Ground-state positivity for a compass model in a field on an open chain of six sites

Each site has a spin ½ with Pauli matrices X, Y, Z, and a string is a product of these. Without a trial state, bound ⟨O⟩ from below in every ground state, for
  (a) H = 2Z₁Z₂ + 2X₂X₃ + Y₃Y₄ + 3Z₄Z₅ + 3X₅X₆ − 2X₁ − X₂ − X₃ − 2X₄ − 2X₅ − X₆
    O = −Z₁Z₂
  (b) H = −X₁X₂ − Z₂Z₃ − X₃X₄ − Z₄Z₅ − X₅X₆ − Y₁ − Y₂ − Y₃ − Y₄ − Y₅ − Y₆
    O = Y₁
  (c) H = 3X₁X₂ + 4Z₂Z₃ + 3Y₃Y₄ + 4X₄X₅ + 3Z₅Z₆ − 2Z₁ − Z₂ − 2Z₃ − 2Z₄ − Z₅ − 2Z₆
    O = −Z₂Z₃
  (d) H = −X₁X₂ − Z₂Z₃ − X₃X₄ − Z₄Z₅ − X₅X₆ − Z₁ − Z₂ − Z₃ − Z₄ − Z₅ − Z₆
    O = X₅X₆

Lower bounds are rounded down. Percentages come from the rounded numbers as printed.

(a) No operator A can lower a ground state's energy E₀, so ⟨A†[H, A]⟩ = ⟨A†(H − E₀)A⟩ ≥ 0. Write Re for the Hermitian part. Squares have nonnegative means in any state. A commutator with H has mean 0 in any eigenstate. Take
  A₁ = 5X₂ − 2iZ₁Y₂
    [H, A₁] = 20iZ₁Y₂ − 8X₂ + 8Z₁Z₂X₃ + 8Y₁Y₂ − 4Z₁Z₂
    Re(A₁†[H, A₁]) = −80 − 116Z₁Z₂ − 16X₂X₃ + 16X₁ + 8X₂
  A₂ = 4 + 2X₂X₃ − X₁ − X₂ + 2iY₁Z₂
    A₂†A₂ = 26 + 16X₂X₃ − 8X₁ − 8X₂ − 4X₁X₂X₃ − 4X₃ + 8Y₁Y₂X₃ + 2X₁X₂ + 4Z₁Z₂ − 4Y₁Y₂
  i[H, Y₁Z₂]/2 = 2X₁ + 2Y₁Y₂X₃ + 2Z₁Z₂ − Y₁Y₂, whose mean is 0
Let W = Re(A₁†[H, A₁]) + A₂†A₂ − 4(i[H, Y₁Z₂]/2), and compare it with O term by term:
operator | coefficient in W | in 120·O
Z₁Z₂ | −116 + 4 − 4·2 = −120 | −120
X₂X₃ | −16 + 16 = 0 | 0
X₁ | 16 − 8 − 4·2 = 0 | 0
X₂ | 8 − 8 = 0 | 0
X₁X₂X₃ | −4 | 0
X₃ | −4 | 0
Y₁Y₂X₃ | 8 − 4·2 = 0 | 0
X₁X₂ | 2 | 0
Y₁Y₂ | −4 − 4·(−1) = 0 | 0
1 | −80 + 26 = −54 | 0
So 120·O = W + 54 + 4X₁X₂X₃ + 4X₃ − 2X₁X₂. As ⟨W⟩ ≥ 0 and no string's mean exceeds 1 in size, ⟨O⟩ ≥ (54 − 4 − 4 − 2)/120 = 11/30 ≥ 0.3666.

Numerically (uncertified) the mean is 0.563, of which the bound proves 65%.

(b) Take
  A₁ = 3Z₁ + 4iX₁
    [H, A₁] = 6iY₁X₂ − 6iX₁ − 8Z₁
    Re(A₁†[H, A₁]) = −48 + 18X₁X₂ + 50Y₁
  A₂ = 2Y₁ − 2X₁X₂ + 3iZ₁X₂
    A₂†A₂ = 17 − 12X₁X₂ − 12Y₁
Let W = 2Re(A₁†[H, A₁]) + 3A₂†A₂:
operator | in W | in 64·O
Y₁ | 2·50 + 3·(−12) = 64 | 64
X₁X₂ | 2·18 + 3·(−12) = 0 | 0
1 | 2·(−48) + 3·17 = −45 | 0
So 64·O = W + 45. As ⟨W⟩ ≥ 0, ⟨O⟩ ≥ 45/64 ≥ 0.7031.

Numerically the mean is 0.906, of which the bound proves 78%.

(c) Take
  A₁ = 11X₂ − 5iY₂Z₃ + 2X₂Z₃
    [H, A₁] = 30X₁Z₂Z₃ + 84iY₂Z₃ − 40X₂ − 6iY₂ + 30Y₂X₃Y₄ + 12iX₂X₃Y₄ + 10X₂Z₃
    Re(A₁†[H, A₁]) = −840 − 150X₁X₂ − 1112Z₂Z₃ − 52Z₂ − 174Y₃Y₄ + 60Z₃ − 120Z₂Y₃Y₄
  A₂ = 8 + 11Y₃Y₄ + 3Z₂ − 4Z₃ + 7iZ₂X₃Y₄
    A₂†A₂ = 259 + 176Y₃Y₄ + 48Z₂ − 64Z₃ + 122Z₂Y₃Y₄ + 130Z₂Z₃
Let W = Re(A₁†[H, A₁]) + A₂†A₂:
operator | in W | in 982·O
Z₂Z₃ | −1112 + 130 = −982 | −982
X₁X₂ | −150 | 0
Z₂ | −52 + 48 = −4 | 0
Y₃Y₄ | −174 + 176 = 2 | 0
Z₃ | 60 − 64 = −4 | 0
Z₂Y₃Y₄ | −120 + 122 = 2 | 0
1 | −840 + 259 = −581 | 0
So 982·O = W + 581 + 150X₁X₂ + 4Z₂ − 2Y₃Y₄ + 4Z₃ − 2Z₂Y₃Y₄. Thus ⟨O⟩ ≥ (581 − 150 − 4 − 2 − 4 − 2)/982 = 419/982 ≥ 0.4266.

Numerically the mean is 0.806, of which the bound proves 53%.

(d) Take
  A₁ = 3Z₆ − iX₅Y₆
    [H, A₁] = −2Z₄Y₅Y₆ + 6iX₅Y₆ − 2Z₆ − 2Y₅Y₆ + 2X₅X₆
    Re(A₁†[H, A₁]) = −12 + 2Z₄Z₅ + 20X₅X₆ + 2Z₅ + 2Z₆
  A₂ = 2 − 5Z₅ + 2iY₅X₆ + Z₄ + 2Z₅Z₆
    A₂†A₂ = 38 − 20X₅X₆ − 10Z₄Z₅ − 20Z₅ − 20Z₆ + 4Z₄ + 4Z₄Z₅Z₆ + 8Z₅Z₆
Let W = 10Re(A₁†[H, A₁]) + A₂†A₂:
operator | in W | in 180·O
X₅X₆ | 10·20 − 20 = 180 | 180
Z₄Z₅ | 10·2 − 10 = 10 | 0
Z₅ | 10·2 − 20 = 0 | 0
Z₆ | 10·2 − 20 = 0 | 0
Z₄ | 4 | 0
Z₄Z₅Z₆ | 4 | 0
Z₅Z₆ | 8 | 0
1 | 10·(−12) + 38 = −82 | 0
So 180·O = W + 82 − 10Z₄Z₅ − 4Z₄ − 4Z₄Z₅Z₆ − 8Z₅Z₆. Thus ⟨O⟩ ≥ (82 − 10 − 4 − 4 − 8)/180 = 14/45 ≥ 0.3111.

Numerically the mean is 0.320, of which the bound proves 97%.